Order of two Bloch levels at k = (1/2, 0, −1/2) in a monoclinic lattice with space group P2

A particle in the infinite continuum has H = −∇² + V, with

V = 0.2 C₁ + 0.3 C₂ + 0.2 C₃ + 0.3 C₄
C₁ = cos x
C₂ = cos y
C₃ = sin y
C₄ = cos y cos z

The coordinates are the phases bᵢ·r of the cell's reciprocal basis, so ∇² = ∂x² + 0.5∂x∂z + 1.25∂y² + 1.5∂z², with energies in units of ħ²b₁²/2m. Reciprocal vectors G = (h, j, l) have integer entries, and |G|² = h² + 0.5hl + 1.25j² + 1.5l².

At Bloch vector k = (1/2, 0, −1/2), sector A is even under (x, y, z) → (−x, y, −z). Sector B is odd under (−x, y, −z). Bound their lowest levels, E_A and E_B, and Δ = E_B − E_A.

Bounds are rounded outwards (lower ones down, upper ones up). Percentages and bounds on Δ come from the printed numbers.

Term by term V ≥ −(0.2×1 + 0.3×1 + 0.2×1 + 0.3×1) = −1, and subdividing the cell proves V ≥ v = −0.833.

Sector A has symmetrized waves of kinetic energy 0.5, 0.75, 1.75, …, of which ten are needed.

function | kinetic energy t | mean square
f₁ = cos(x/2 − z/2) | 0.5 | 1/2
f₂ = cos(x/2 + z/2) | 0.75 | 1/2
f₃ = cos(x/2 − z/2) cos y | 1.75 | 1/4
f₄ = cos(x/2 − z/2) sin y | 1.75 | 1/4
f₅ = cos(x/2 + z/2) cos y | 2 | 1/4
f₆ = cos(x/2 + z/2) sin y | 2 | 1/4
f₇ = cos(3x/2 − z/2) | 2.25 | 1/2
f₈ = cos(3x/2 + z/2) | 3 | 1/2
f₉ = cos(x/2 − 3z/2) cos y | 4.5 | 1/4
f₁₀ = cos(x/2 + 3z/2) cos y | 5.25 | 1/4

C₁f₁ = (1/2) f₂ + (1/2) f₇
C₂f₁ = f₃
C₃f₁ = f₄
C₄f₁ = (1/2) f₅ + (1/2) f₉
Vf₁ = 0.1 f₂ + 0.3 f₃ + 0.2 f₄ + 0.15 f₅ + 0.1 f₇ + 0.15 f₉
C₁f₂ = (1/2) f₁ + (1/2) f₈
C₂f₂ = f₅
C₃f₂ = f₆
C₄f₂ = (1/2) f₃ + (1/2) f₁₀
Vf₂ = 0.1 f₁ + 0.15 f₃ + 0.3 f₅ + 0.2 f₆ + 0.1 f₈ + 0.15 f₁₀

So f₁ has energy θ = 0.5, and squared couplings (after normalization) w₂ = 0.1² = 0.01, w₃ = 0.3²/2 = 0.045, w₄ = 0.2²/2 = 0.02, w₅ = 0.15²/2 = 0.01125, w₇ = 0.1² = 0.01 and w₉ = 0.15²/2 = 0.01125. Orthogonal to f₁ and f₂, H ≥ t + v ≥ 1.75 − 0.833 = 0.917. So E = 0.354 is a lower bound if the Schur complement of H − E on f₁ and f₂ is nonnegative. Each other function lowers that by at most the product of its couplings over t + v − E, which leaves 1/2 × [[a, b], [b, c]], with
a = 0.146 − 0.065/0.563 − 0.01125/0.813 − 0.01/1.063 − 0.01125/3.313 ≥ 0.0039
c = 0.396 − 0.01125/0.563 − 0.065/0.813 − 0.01/1.813 − 0.01125/4.063 ≥ 0.2877
|b| = |0.1 − 0.0225/0.563 − 0.0225/0.813| ≤ 0.0324
As a > 0 and ac ≥ b², E_A ≥ 0.354. From above, f₁ + u f₂ has energy (0.5 + 0.2 u + 0.75 u²)/(1 + u²), and u = −0.35 gives E_A ≤ 0.465.

Sector B starts at t = 0.5, 0.75, 1.75, …, of which ten are needed.

function | t | mean square
g₁ = sin(x/2 − z/2) | 0.5 | 1/2
g₂ = sin(x/2 + z/2) | 0.75 | 1/2
g₃ = sin(x/2 − z/2) sin y | 1.75 | 1/4
g₄ = sin(x/2 − z/2) cos y | 1.75 | 1/4
g₅ = sin(x/2 + z/2) sin y | 2 | 1/4
g₆ = sin(x/2 + z/2) cos y | 2 | 1/4
g₇ = sin(3x/2 − z/2) | 2.25 | 1/2
g₈ = sin(3x/2 + z/2) | 3 | 1/2
g₉ = sin(x/2 − 3z/2) cos y | 4.5 | 1/4
g₁₀ = sin(x/2 + 3z/2) cos y | 5.25 | 1/4

C₁g₁ = −(1/2) g₂ + (1/2) g₇
C₂g₁ = g₄
C₃g₁ = g₃
C₄g₁ = (1/2) g₆ + (1/2) g₉
Vg₁ = −0.1 g₂ + 0.2 g₃ + 0.3 g₄ + 0.15 g₆ + 0.1 g₇ + 0.15 g₉
C₁g₂ = −(1/2) g₁ + (1/2) g₈
C₂g₂ = g₆
C₃g₂ = g₅
C₄g₂ = (1/2) g₄ + (1/2) g₁₀
Vg₂ = −0.1 g₁ + 0.15 g₄ + 0.2 g₅ + 0.3 g₆ + 0.1 g₈ + 0.15 g₁₀

Here θ = 0.5, and w₂ = 0.1² = 0.01, w₃ = 0.2²/2 = 0.02, w₄ = 0.3²/2 = 0.045, w₆ = 0.15²/2 = 0.01125, w₇ = 0.1² = 0.01 and w₉ = 0.15²/2 = 0.01125. Keeping g₁ and g₂, with E = 0.295 below 1.75 − 0.833:
a = 0.205 − 0.065/0.622 − 0.01125/0.872 − 0.01/1.122 − 0.01125/3.372 ≥ 0.0753
c = 0.455 − 0.01125/0.622 − 0.065/0.872 − 0.01/1.872 − 0.01125/4.122 ≥ 0.3543
|b| = |−0.1 − 0.0225/0.622 − 0.0225/0.872| ≤ 0.162
As a > 0 and ac ≥ b², E_B ≥ 0.295. From above, g₁ + u g₂ has energy (0.5 − 0.2 u + 0.75 u²)/(1 + u²), and u = 0.35 gives E_B ≤ 0.465.

So far −0.17 ≤ Δ ≤ 0.111, which leaves the order open. Now let P project on a sector's n functions of least kinetic energy, listed above or not. Ritz's upper bound ignores the rest. Schur's lower bound keeps the couplings to them, but lowers V to −0.833 among them. Aronszajn's lowers W = V + 0.833 ≥ 0 to WP(PWP)⁻¹PW, and also bounds the second level, which Temple's inequality needs.

sector | n | Ritz (upper) | Schur | Aronszajn | Temple | (upper − best lower)/splitting | time
A | 1 | 0.50 | −0.11 | −0.09 | no bound | 1431% | 4 ms
A | 4 | 0.429 | 0.411 | 0.411 | 0.309 | 44% | 4 ms
A | 9 | 0.4215 | 0.4173 | 0.4174 | 0.3733 | 9.9% | 4 ms
A | 21 | 0.41822 | 0.41808 | 0.41808 | 0.41576 | 0.34% | 5 ms
A | 48 | 0.41810554 | 0.41810479 | 0.41810479 | 0.41807536 | 0.0018% | 8 ms
B | 1 | 0.50 | −0.11 | −0.09 | no bound | 1431% | 4 ms
B | 4 | 0.411 | 0.346 | 0.356 | 0.207 | 133% | 4 ms
B | 9 | 0.3809 | 0.3760 | 0.3762 | 0.3357 | 11% | 4 ms
B | 21 | 0.37725 | 0.37682 | 0.37683 | 0.37146 | 1.0% | 5 ms
B | 48 | 0.3768874 | 0.3768858 | 0.3768858 | 0.3768397 | 0.0039% | 10 ms
B | 106 | 0.37688592 | 0.37688591 | 0.37688591 | 0.37688572 | 2.4×10⁻⁵% | 25 ms

Hence −0.04121963 ≤ Δ ≤ −0.04121887, and B is lower. Among all the levels at this k (uncertified), E_A is band 2 and E_B is band 1.

First-order perturbation theory gives Δ = 0, missing the splitting. Second order gives 0.5 − 0.01/0.25 − 0.065/1.25 − 0.01125/1.5 − 0.01/1.75 − 0.01125/4 ≈ 0.392 for A, which is provably too low, by about 63% of |Δ|. For B it gives 0.5 − 0.01/0.25 − 0.065/1.25 − 0.01125/1.5 − 0.01/1.75 − 0.01125/4 ≈ 0.392, which is provably too high, by about 37% of |Δ|.

Against E_B ≈ 0.376886, at n = 9 the Ritz value, 0.380810, is 0.003924 too high and the Schur bound, 0.376062, is 0.000824 too low. The omitted part of the state has mean kinetic energy 4.6 and mean potential −0.15 (uncertified), where the bound assumes −0.833. Giving every omitted function the least of their kinetic energies, 3.5, makes the Schur bound 0.373644, which multiplies its error by 3.9. Using the floor −1 instead makes the Schur bound 0.375808, which multiplies its error by 1.3.